Boundary terms in a cluster bound for the Kondo lattice model on the chain at n = 1

Spin-½ electrons move on an infinite one-dimensional lattice. Each site i also has a localized spin ½, labelled i′. The bonds are j–(j+1). Each site has two bonds.

  H = −Σ_bonds t T_ij + Σ_sites J_K S_i·S_i′,

with T_ij = Σ_σ (c†_iσ c_jσ + h.c.) and S_i the spin at i. Here t = 1 and J_K = 1. There is n = 1 electron per site, and e is the ground-state energy per site.

Take 4 consecutive sites, numbered 1 to 4. Which equalities between the means of equivalent operators raise its lower bound on e most, starting from equal weights?

Bounds are rounded outwards (lower ones down, upper ones up). Gaps and percentages come from the printed numbers.

Averaging a ground state over the lattice's symmetries keeps its energy and gives equivalent terms equal means. So if a cluster operator h has the same total coefficient, for each type of term, as one cell of H, then e = ⟨h⟩, which is at least the lowest level λ of h over all sectors of particle number and Sᶻ. Particle–hole symmetry makes a chemical potential unnecessary. A cluster's means refer to the lowest state of h, or to a mixture if there are several. The cluster has the bonds 12 23 34. Equal weights give
  h = −(1/3)(T_12 + T_23 + T_34) + 0.25(S_1·S_1′ + S_2·S_2′ + S_3·S_3′ + S_4·S_4′),
and e ≥ −1.5916. The largest sector has 346 states. Some of the means that should agree are (uncertified)
  S_1·S_1′ −0.285, S_2·S_2′ −0.193;
  T_12 1.569, T_23 0.921.

Upper bounds come from trial states. Uncorrelated sites, filled at random so as to minimize just the on-site terms, have energy −0.75. A Fermi sea among frozen local spins (hardly any net spin) gives e ≤ −1.3126. Matrix-product states of bond dimension 16, 40 and 100 give e ≤ −1.3905, −1.3985 and −1.3993. A gap is the distance from a lower bound to −1.3993, relative to the energy −0.75 + 1.3993 = 0.6493 gained over the uncorrelated sites.

If operators F and G are equivalent in the lattice, a multiple of F − G may be added to h, and the best one forces ⟨F⟩ = ⟨G⟩. Below, operators are averaged over the permutations generated by (1 4)(2 3). We write q_i = n_i − 1, Y_ij = Σ_σ (c†_iσ c_jσ + h.c.)(n_i,−σ − n_j,−σ)² and S_ij = ½ c†_i σ c_j + h.c. (σ being the Pauli matrices). For the five types of operator whose means disagree most, among simple ones on up to three orbitals, imposing just the most violated relation gives
  Y_12 − Y_23, with mean 0.812: e ≥ −1.5614;
  T_12 − T_23, with mean 0.648: e ≥ −1.5654;
  q_2² T_34 − q_1² T_23, with mean 0.354: e ≥ −1.5524;
  S_2′·S_3′ − S_1′·S_2′, with mean 0.306: e ≥ −1.5891;
  q_2 q_3 − q_1 q_2, with mean 0.210: e ≥ −1.5683.
Each step below makes such trials and keeps the best, reoptimizing all coefficients.
step | F | G | ⟨F⟩, ⟨G⟩ before | both after | lower bound | its rise as a share of the starting gap
1 | q_2² T_34 | q_1² T_23 | 0.672, 0.318 | 0.543 | −1.5524 | 20%
2 | Y_12 | Y_23 | 1.179, 0.776 | 0.992 | −1.5411 | 5.9%
3 | S_2·S_2′ | S_1·S_1′ | −0.175, −0.352 | −0.200 | −1.4987 | 22%
4 | S_1′·S_3 | S_1·S_3′ | −0.057, −0.104 | −0.064 | −1.4972 | 0.8%
5 | T_12 | T_23 | 1.306, 1.281 | 1.297 | −1.4954 | 0.9%
6 | S_1′·S_2′ | S_2′·S_3′ | −0.440, −0.453 | −0.446 | −1.4954 | 0%
7 | S_1′·S_13 | S_2′·S_24 | 0.003, −0.0002 | 0.001 | −1.4953 | 0.1%

Steps 1, 2, 4, 6 and 7 bring in operators that h did not contain. Rounded to three decimals, which removes step 1, the final certificate adds to h
  0.021(Y_12 − Y_23) + 0.419(S_2·S_2′ − S_1·S_1′) + 0.098(S_1′·S_3 − S_1·S_3′) + 0.141(T_12 − T_23) − 0.001(S_1′·S_2′ − S_2′·S_3′) + 0.007(S_1′·S_13 − S_2′·S_24).
With 0, 1, 2, … electrons the lowest levels are about −0.0009, −0.82, −1.32, −1.42, −1.495, −1.42, −1.32, −0.82, −0.0009. The proved minimum gives e ≥ −1.4953.

Optimizing the weights of H's terms imposes 2 relations and gives −1.4997. Whole families (on any orbitals, primed or not), with P_ij = c†_i↑ c†_i↓ c_j↓ c_j↑ + h.c. and X_ij = Σ_σ (c†_iσ c_jσ + h.c.)(n_i,−σ − ½), add to that:
family | more relations | lower bound | share of that gap closed
+ S_i·S_j | 5 | −1.4953 | 4.4%
+ q_k² S_i·S_j | 14 | −1.4954 | 4.3%
+ Y_ij | 1 | −1.4985 | 1.2%
+ q_i² | 1 | −1.4989 | 0.8%
+ q_k² T_ij | 1 | −1.4993 | 0.4%
+ q_i² q_j² | 1 | −1.4996 | 0.1%
+ S_k·S_ij | 1 | −1.4996 | 0.1%
+ the families on up to two orbitals together | 11 | −1.4952 | 4.5%
+ the families on up to three orbitals together | 27 | −1.4952 | 4.5%
The single families' largest mismatches at the optimized weights are S_1′·S_2′ −0.369 against S_2′·S_3′ −0.481; q_1² S_1′·S_2′ −0.166 against q_2² S_2′·S_3′ −0.231; Y_12 1.025 against Y_23 0.998; q_2² 0.436 against q_1² 0.402; q_2² T_34 0.558 against q_1² T_23 0.515; q_2² q_3² 0.262 against q_1² q_2² 0.256; S_2′·S_24 0.058 against S_1′·S_13 0.037.
The families X_ij, q_i q_j and P_ij, with three relations in all, gain next to nothing alone and have no row. The last row took 0.3 s from a warm start, and the seven chosen relations reach 99.9% of its gain over their starting point.

The gap 0.0959 of the best bound splits among the terms of H by the difference of their uncertified means:
term | coefficient per site | mean in the bound | in the best trial state | part of the gap
S_i·S_i′ | 1 | −0.198 | −0.296 | −0.098
T_ij | −1 | 1.298 | 1.104 | 0.194

Result: −1.4952 ≤ e ≤ −1.3993, a gap of 15%. The lower bound comes from adding the families on up to two orbitals together, by a separate certificate that is not shown. The best mean-field energy found, −1.3126, is too high by 0.0867 to 0.1826.